He⁺, 2 bohr off the centre of a cavity of radius 4, m = 1: a lower bound from the local energy, built term by term

An electron moves at distance a from a nucleus A of charge 2, fixed on the z axis at z = −1. Its distance from the point B on that axis at z = 1 is b, and a hard wall confines it to b ≤ 4. E is the lowest level with angular momentum 1 about the z axis. In atomic units
  H = −∇²/2 + V, with V = −2/a.
A large variational calculation gives E ≈ −0.308787 (computed). The task is to prove a lower bound without a basis set.

The configurations are |a − b| ≤ 2 ≤ a + b with b ≤ 4. Let c = (a² + b² − 4)/(2ab), the cosine of the angle between the directions to A and B. The lowest state is unique and has no nodes beyond those that its symmetry forces, so it is χ times a function of a and b, where χ = x + iy. As ∇²χ = 0, ∇²(χf) = χΔf, where Δf = ∇²f + 2∇χ·∇f/χ. Then
  |∇a|² = 1, |∇b|² = 1, ∇a·∇b = c, Δa = 4/a, Δb = 4/b.

The local energy of φ = χ exp(−S) is
  W = Hφ/φ = V + ΔS/2 − |∇S|²/2.
For any state ψ of this form, integration by parts gives ⟨ψ|H − W|ψ⟩ = ∫|∇ψ − ψ∇φ/φ|²/2 ≥ 0, so E ≥ inf W (Barta's inequality). Here S must be finite inside the region. It may have cusps, but no kink across a surface, which would add a delta function to W. W is concave in the coefficients of S, so optimizing them is a convex problem with one constraint for each configuration, and only a few constraints are active. Adding a multiple of f to S changes W at the rate Δf/2 − ∇S·∇f. It can raise the best bound by at most its coefficient times the sum of these rates, weighted by the active constraints' Lagrange multipliers. Limits are for ε → 0⁺. Where W diverges, the constraint is that its leading coefficient is not negative, and the rates are those of that coefficient. The rates use the printed coefficients. Multipliers and optimized values are only computed. The multipliers add up to 1, apart from those where W diverges, and negligible ones are left out. “Proved” means that W ≥ the bound, with its denominators cleared, was verified rigorously for all configurations by Bernstein subdivision. Proved bounds are rounded down, and the gaps and their percentages come from the bounds and E as printed.

Start with S = αa + β ln(16 − b²), for which
  W = 2(α − 1)/a − α²/2 − 5β/(16 − b²) + 2αβbc/(16 − b²) − 2(β² + β)b²/(16 − b²)².
With β = −0.4 and α = 1, E ≥ −0.473 is proved, which leaves a gap of 0.16 to the computed E.
At the optimum, the active constraints are:
  (1) a = 4.75, b = 2.75 (on the axis, on the side of B): multiplier 1
  (2) a = ε, b = 2 (at A): εW → 2α − 2, multiplier 0.41
Constraint (1) lies on a = 2 + b, where
  W = −5β/(16 − b²) − 2βb²/(16 − b²)² + 2(α − 1)/(2 + b) − (α − 2βb/(16 − b²))²/2.

Each new term comes from a scan of simple ones, with constants sized from the variational wave function. Every candidate in turn is added, with all the coefficients roughly optimized, and one is picked by how much of the gap it closes, with a penalty for a long Δf. The other candidates shown are sampled afterwards, favouring those that gain, but leaving out any that beat it or nearly tie. Pairs of the candidates shown are tried too, though some may be skipped. A pair is kept only if it looks clearly better than those tried that include the term picked and have no tiny coefficient. The search also tries dropping a term that it added earlier, or changing any constant in it. These tries are reported only when they are adopted.

Round 1. About 30 candidates are tried for a term γf, including these:
  f = b²/(5 + a), Δf = 10/(5 + a) − 4b²/(a(5 + a)²) − 4bc/(5 + a)² + 2b²/(5 + a)³.
  f = (a² − b²)², Δf = 32.
  f = b⁴/(0.5 + a), Δf = 28b²/(0.5 + a) − 4b⁴/(a(0.5 + a)²) − 8b³c/(0.5 + a)² + 2b⁴/(0.5 + a)³.
  f = a²/(10 + a²), Δf = 20(50 + a²)/(10 + a²)³.
With all the coefficients optimized again:
  f | rates at (1), (2) | weighted sum | best γ | bound
  b²/(5 + a) | −0.18, −0.32 | −0.31 | −0.20 | −0.421
  (a² − b²)² | −140, 0 | −140 | −0.0013 | −0.411
  b⁴/(0.5 + a) | −0.69, −130 | −54 | −0.0017 | −0.442
  a²/(10 + a²) | −0.092, 0 | −0.092 | no gain (meaning under about 1% of what is left to gain)
Keep (a² − b²)², so that S = αa + β ln(16 − b²) + γ(a² − b²)².
With γ = −0.0013, β = −0.6 and α = 1, E ≥ −0.412 is proved, which leaves a gap of 0.10.
At the optimum, the active constraints are:
  (1) a = 3.34, b = 2.9 (on the side of B): multiplier 0.85
  (2) a = 0.37, b = 2.37 (on the axis, on the side of A): multiplier 0.15
Constraint (2) lies on a = b − 2, where
  W = 4γ(b − 2)² − 8γb(b − 2) + 4γb² − 5β/(16 − b²) − 2βb²/(16 − b²)² + 2(α − 1)/(b − 2) − (α − 16γ(b − 1)(b − 2) + 16γb(b − 1) − 2βb/(16 − b²))²/2.

Round 2. About 30 candidates are tried for a term δf, including these:
  f = b⁶, Δf = 54b⁴.
  f = ln(10 + a²), Δf = 10/(10 + a²) − 4a²/(10 + a²)².
  f = a/(19 − b²), Δf = 4/(a(19 − b²)) + 10a/(19 − b²)² + 4bc/(19 − b²)² + 8ab²/(19 − b²)³.
  f = b, Δf = 4/b. It makes εW → 2δ at a = 2 + ε, b = ε, so δ ≥ 0.
  f = a⁴, Δf = 28a².
  f = a², Δf = 10.
  f = b²/(5 + a).
With all the coefficients optimized again:
  f | rates at (1), (2) | weighted sum | best δ | bound
  b⁶ | 350, 310 | 340 | 0.000092 | −0.382
  ln(10 + a²) | −0.24, 0.40 | −0.14 | −0.61 | −0.371
  a/(19 − b²) | −0.0048, 0.34 | 0.047 | 0.76 | −0.378
  b | −0.58, −0.37 | −0.55 | no gain
  a⁴ | −46, 1.7 | −39 | −0.00093 | −0.400
  a² | −4.0, 4.1 | −2.8 | −0.043 | −0.373
  b²/(5 + a) | −0.24, −1.1 | −0.37 | −0.18 | −0.354
Keep b²/(5 + a), so that S = αa + β ln(16 − b²) + γ(a² − b²)² + δb²/(5 + a).
With δ = −0.18, γ = −0.001, β = −0.86 and α = 0.972, E ≥ −0.356 is proved, which leaves a gap of 0.047.
At the optimum, the active constraints are:
  (1) a = 3.73, b = 3.03 (on the side of B): multiplier 0.7
  (2) a = 1.05, b = 0.95 (between A and B): multiplier 0.3
  (3) a = ε, b = 2 (at A): εW → 2α − 8δ/25 − 2, multiplier 0.2

Round 3. About 30 candidates are tried for a term ηf, including these:
  f = a/(26 − b²), Δf = 4/(a(26 − b²)) + 10a/(26 − b²)² + 4bc/(26 − b²)² + 8ab²/(26 − b²)³.
  f = ab², Δf = 10a + 4b²/a + 4bc.
  f = a².
  f = a/(46 − b²), Δf = 4/(a(46 − b²)) + 10a/(46 − b²)² + 4bc/(46 − b²)² + 8ab²/(46 − b²)³.
With all the coefficients optimized again:
  f | rates at (1), (2), (3) | weighted sum | best η | bound
  a/(26 − b²) | −0.063, 0.048, 0.091 | −0.012 | −0.80 | −0.346
  ab² | −19, 6.1, 8 | −9.9 | −0.0020 | −0.338
  a² | −6.3, 3.1, 0 | −3.5 | −0.014 | −0.329
  a/(46 − b²) | −0.031, 0.024, 0.048 | −0.0049 | −3.2 | −0.341
Keep a², so that S = αa + β ln(16 − b²) + γ(a² − b²)² + δb²/(5 + a) + ηa².
With η = −0.014, δ = −0.17, γ = −0.0016, β = −0.985 and α = 0.99, E ≥ −0.3293 is proved, which leaves a gap of 0.021.
At the optimum, the active constraints are:
  (1) a = 1.84, b = 1.84: multiplier 0.72
  (2) a = 0.88, b = 2.88 (on the axis, on the side of A): multiplier 0.18
  (3) a = 3.8, b = 3.5 (on the side of B): multiplier 0.1

Round 4. About 25 candidates are tried for a term ζf, including these:
  f = b⁶.
  f = a³, Δf = 18a.
  f = a(a² − b²), Δf = 8a − 4b²/a − 4bc.
  f = ln(2 + a), Δf = 4/(a(2 + a)) − 1/(2 + a)².
  f = b²/(2 + a), Δf = 10/(2 + a) − 4b²/(a(2 + a)²) − 4bc/(2 + a)² + 2b²/(2 + a)³.
  f = b²/(2 + a)², Δf = 10/(2 + a)² − 8b²/(a(2 + a)³) − 8bc/(2 + a)³ + 6b²/(2 + a)⁴.
  f = b⁴/(0.5 + a).
With all the coefficients optimized again:
  f | rates at (1), (2), (3) | weighted sum | best ζ | bound
  b⁶ | 240, 98, −3800 | −190 | −0.0000063 | −0.3276
  a³ | 6.1, 4.5, −68 | −1.6 | −0.0011 | −0.3273
  a(a² − b²) | −0.85, −4.8, −4.2 | −1.9 | −0.0016 | −0.3272
  ln(2 + a) | −0.0193, 0.215, −0.330 | −0.0082 | −0.16 | −0.3277
  b²/(2 + a) | 0.69, −2.4, −1.6 | −0.095 | −0.034 | −0.3274
  b²/(2 + a)² | 0.18, −1.1, −0.17 | −0.085 | −0.034 | −0.3274
  b⁴/(0.5 + a) | 13, −71, −50 | −8.4 | −0.0011 | −0.3227
Keep b⁴/(0.5 + a), so that S = αa + β ln(16 − b²) + γ(a² − b²)² + δb²/(5 + a) + ηa² + ζb⁴/(0.5 + a).
With ζ = −0.001, η = −0.011, δ = −0.15, γ = −0.00116, β = −0.994 and α = 0.974, E ≥ −0.323 is proved, which leaves a gap of 0.014.
The search went further, but those steps are left out, as each gained little or was not proved.

In all, S = 0.974a − 0.994 ln(16 − b²) − 0.00116(a² − b²)² − 0.15b²/(5 + a) − 0.011a² − 0.001b⁴/(0.5 + a)
gives E ≥ −0.323. The gap is 8.7% of the first one. Optimized, all the terms give −0.3227, and leaving out one that was added earlier would give:
  without (a² − b²)²: −0.339
  without b²/(5 + a): −0.344
  without a²: −0.352